A screened interlayer exciton

For layers 0.25 apart with screening length r₀ = 3, the attraction is modelled as v = ∫₀^∞ e^(−t) dt/√(r² + 0.0625 + 9t²). In excitonic units the relative motion in the continuum plane has H = −½∇² + V, with V = −v. Enclose E, the lowest level with angular momentum m = 1.

Bounds are rounded outwards (lower ones down, upper ones up), and coefficients so as to lower each tangent and raise the parabola. Gaps and percentages come from the printed numbers.

On radial functions, with measure r dr, H = −½(d²/dr² + (1/r)d/dr) + 0.5/r² + V. Near 0, v ≈ 0.8926, and far out v ≈ 1/r − 9.03125/r³. Since V ≥ −1/r, the Coulomb level with no nodes, n = 3/2, gives E ≥ −1²/(2·1.5²) = −2/9. V is convex in 1/r, so it lies above its tangent at r = 3.7, −0.054 − 0.5972/r. Hence E ≥ −0.054 − 0.5972²/(2·1.5²) ≥ −0.1333. V is concave in r², so it lies below the parabola −0.2223 + 0.002138r² that touches at r = 5.5. Its frequency is ω = √0.004276, so E ≤ −0.2223 + 2ω ≤ −0.0915.

The positive function ψ = r (r + 1.4)^(0.63) exp(−0.488r) has
  Hψ/ψ = V − 0.119072 + 0.057/r + 0.98244/(r + 1.4) + 0.11655/(r + 1.4)².
Interval arithmetic shows that this exceeds −0.123 everywhere, so by Barta's theorem E does too.
Some values, each from the unrounded v:
r | r·v | V | tangent | parabola | Hψ/ψ
0.2 | 0.163 | −0.817 | −3.04 | −0.222 | 0.00864
0.5 | 0.326 | −0.653 | −1.25 | −0.222 | −0.108
1 | 0.486 | −0.486 | −0.651 | −0.220 | −0.119
3 | 0.753 | −0.251 | −0.253 | −0.203 | −0.122
4 | 0.812 | −0.203 | −0.203 | −0.188 | −0.122
5 | 0.852 | −0.170 | −0.173 | −0.169 | −0.122
8 | 0.918 | −0.115 | −0.129 | −0.0855 | −0.121
10 | 0.940 | −0.0940 | −0.114 | −0.00850 | −0.120
30 | 0.991 | −0.0330 | −0.0739 | 1.70 | −0.119

Temple's E ≥ ⟨H⟩ − variance/(ρ − ⟨H⟩) needs a floor ρ under all but one level of m = 1. The tangent at r = 7.8, with n = 5/2, gives −0.0148 − 0.7994²/(2·2.5²) ≥ −0.066. That is used as ρ. The trial φ = r (1 + 0.56r)exp(−0.56r) has Hφ = r (0.6272 − 0.087808r)exp(−0.56r) + Vφ, so ⟨H⟩ ≈ 0.0784 − 0.1995 = −0.1211, the first term being kinetic, with variance 3.64e-5. Subtracting 3.64e-5/0.0551 gives E ≥ −0.1218.

Lehmann's and Ritz's bounds from r (1 + αr)exp(−αr), with a geometric sequence of α chosen afresh in each row. The moments (uncertified) are Ritz's, and the variance is that of the mixture with the highest Temple bound. Gaps are relative to the binding at the best upper bound.
functions | first α | ratio | ⟨r⟩ | ⟨v⟩ | variance | lower | upper | gap/binding | seconds, given the α
1 | 0.56 | – | 4.82 | 0.199 | 3.6e-5 | −0.12176 | −0.12109 | 0.0055 | 0.007
2 | 0.54 | 3 | 4.98 | 0.195 | 4.3e-6 | −0.121373 | −0.121295 | 6.4e-4 | 0.007
3 | 0.54 | 1.3 | 5.04 | 0.194 | 1.4e-6 | −0.121347 | −0.121322 | 2.1e-4 | 0.009
5 | 0.5 | 1.3 | 5.05 | 0.194 | 9.3e-8 | −0.1213276 | −0.1213265 | 9.1e-6 | 0.01
8 | 0.5 | 1.2 | 5.05 | 0.194 | 4.3e-9 | −0.121326668 | −0.121326590 | 6.4e-7 | 0.02

So −0.121326668 ≤ E ≤ −0.121326590. Half of the variance comes from r < 3.0 with one function, and from r < 0.14 with 8. Relative to the binding energy, the earlier lower bounds fall short of the best upper one by 83% (Coulomb), 9.9% (tangent) and 1.4% (Barta).

Varying r₀:
r₀ | tangent | parabola | lower | upper
1.05 | −0.1834 | −0.114 | −0.16907 | −0.16906
2.1 | −0.1517 | −0.1006 | −0.13839 | −0.13838
3 | −0.1333 | −0.0915 | −0.12133 | −0.12132
4.2 | −0.1158 | −0.0819 | −0.10538 | −0.10537
8.4 | −0.0824 | −0.0617 | −0.07524 | −0.07523